The best order of 7 unequal ions on a ring

7 classical particles move on a circle of radius 1: 1 of kind A (charge q = 1), 2 of kind B (charge q = 2), 2 of kind C (charge q = 4), 1 of kind D (charge q = 6) and 1 of kind E (charge q = 9). A pair at chord distance r adds qq′/r. Find the order in the ground state, and enclose its energy E₀.

Bounds, including the cost of other orders, are rounded outwards (lower ones down, upper ones up), and the closest rival's energy down and its slack up. Percentages come from the printed bounds.

Clusters first. Each pair is best off diametrically opposite, which gives AB 2 × 1, AC 2 × 2, AD 1 × 3, AE 1 × 4.5, BB 1 × 2, BC 4 × 4, BD 2 × 6, BE 2 × 9, CC 1 × 8, CD 2 × 12, CE 2 × 18, DE 1 × 27. So E₀ ≥ 156.5. The sum of a triple's three such pair energies has the minimum (certified as below) ABB 4.569 (×1), ABC 7.859 (×4), ABD 11.073 (×2), ABE 15.824 (×2), ACC 13.321 (×1), ACD 18.665 (×2), ACE 26.573 (×2), ADE 37.140 (×1), BBC 11.437 (×2), BBD 15.816 (×1), BBE 22.265 (×1), BCC 18.276 (×2), BCD 24.912 (×4), BCE 34.671 (×4), BDE 46.755 (×2), CCD 36.823 (×1), CCE 50.162 (×1), CDE 65.133 (×2). Each pair lies in 5 triples, and dividing the total by 5 gives E₀ ≥ 175.46. The 35 clusters of 4, divided by 10, give 190.68. The 21 clusters of 5, divided by 10, give 203.73.

In a fixed cyclic order a pair's angle θ stays between 0 and 2π, and with r = 2 sin(θ/2) its energy has a second derivative of at least (1/8)qq′. Under shifts δ with Σqδ = 0, the pairs' Taylor terms ½ × (1/8)qq′(δ − δ′)² add up to (7/4)Σqδ², as Σq = 28. So trial angles with net torques G (per radian) bound their whole order by E ≥ E_trial − Σ (1/7)G²/q. Take ACCBDBE at 0, 38.67, 93.2, 137.34, 189.07, 242.58, 305.78 degrees. For each later particle, a row gives the distance, the pair energy and the torque on that particle, each calculated from the angles.
A₁ | 0.6622, 6.040638, 8.6078 | 1.4531, 2.752642, 1.3015 | 1.863, 1.073536, 0.2096 | 1.9937, 3.009422, −0.1193 | 1.7091, 1.170207, −0.3556 | 0.9114, 9.874912, −9.6445
C₂ | 0.9162, 17.463183, 16.9425 | 1.5171, 5.27334, 2.2651 | 1.9336, 12.411781, 1.6397 | 1.9566, 4.088681, −0.4329 | 1.4494, 24.837409, −11.8076
C₃ | 0.7515, 10.645685, 13.1283 | 1.4848, 16.164114, 7.2937 | 1.929, 4.147178, 0.5677 | 1.9197, 18.752847, −2.7401
B₄ | 0.8725, 13.753512, 14.1842 | 1.5893, 2.516905, 0.9615 | 1.9898, 9.045991, 0.4578
D₅ | 0.9004, 13.32811, 13.2184 | 1.7026, 31.715635, 9.773
B₆ | 1.048, 17.176035, 13.9596
particle | G | slack
A₁ | 0.0005 | 3.6×10⁻⁸
C₂ | 0.001 | 3.6×10⁻⁸
C₃ | −0.0056 | 1.1×10⁻⁶
B₄ | −0.0005 | 1.8×10⁻⁸
D₅ | 0.0069 | 1.1×10⁻⁶
B₆ | −0.0005 | 1.8×10⁻⁸
E₇ | −0.0018 | 5.1×10⁻⁸
The rows' pair energies sum to 23.921357 + 64.074394 + 49.709824 + 25.316408 + 45.043745 + 17.176035. The minimum for ACCBDBE is therefore in [225.241760, 225.241763].

trial for ACCBDBE | lower | upper | gap/E₀
equal spacing | 210 | 228 | 8.0%
equilibrium rounded to 5° | 222.4 | 225.5 | 1.4%
equilibrium rounded to 1° | 225.204 | 225.247 | 0.019%
equilibrium rounded to 0.1° | 225.24126 | 225.24181 | 0.00024%
Measured from the final upper bound, the cluster bounds leave 31%, 22%, 15% and 9.6%.

The closest rival, ACBDCBE, taken at 0, 38.5, 82.8, 134.6, 198.1, 243.5, 305.9, has the torques −0.0089, 0.0225, −0.017, −0.0149, −0.0167, 0.0352, −0.0002, so it can't go below its energy less its slack, 225.24325 − 0.00016 = 225.24309. Certifying all 90 orders (up to rotation and reflection) at their equilibria, in interval arithmetic, took 0.1 s. The table has the lowest 14 and the highest two.
rank | order | spacings, each to the nearest degree | E, at least
1 | ACCBDBE | 39, 55, 44, 52, 54, 63, 54 | 225.241762
2 | ACBDCBE | 39, 44, 52, 64, 45, 62, 54 | 225.24323
3 | ACDBCBE | 39, 64, 52, 44, 45, 62, 54 | 225.2618
4 | ACCBEBD | 37, 54, 45, 62, 63, 53, 44 | 225.2650
5 | ACBEBCD | 37, 45, 62, 62, 45, 63, 44 | 225.2718
6 | ADBCCBE | 47, 52, 44, 54, 45, 62, 56 | 225.2842
7 | ACCDBBE | 39, 55, 64, 52, 35, 62, 54 | 225.2993
8 | ABDCCBE | 29, 52, 64, 55, 45, 62, 53 | 225.2999
9 | ACBCDBE | 38, 44, 44, 63, 54, 63, 54 | 225.353
10 | ABEBCCD | 29, 62, 62, 45, 55, 63, 44 | 225.355
11 | ACBDBCE | 39, 44, 52, 52, 45, 75, 54 | 225.383
12 | ABCDCBE | 29, 44, 63, 64, 45, 62, 53 | 225.397
13 | ABCCDBE | 29, 44, 55, 64, 54, 63, 53 | 225.405
14 | ADCBCBE | 47, 63, 44, 43, 45, 62, 56 | 225.410
89 | ABBCEDC | 26, 33, 43, 74, 85, 63, 35 | 226.69
90 | ABCDECB | 26, 42, 63, 85, 74, 43, 26 | 226.77
The first equilibrium's energy is at most 225.241763. So 225.241762 ≤ E₀ ≤ 225.241763, and the ground state is ACCBDBE. Any inequivalent order costs at least 0.0014 more, about 0.00062% of E₀.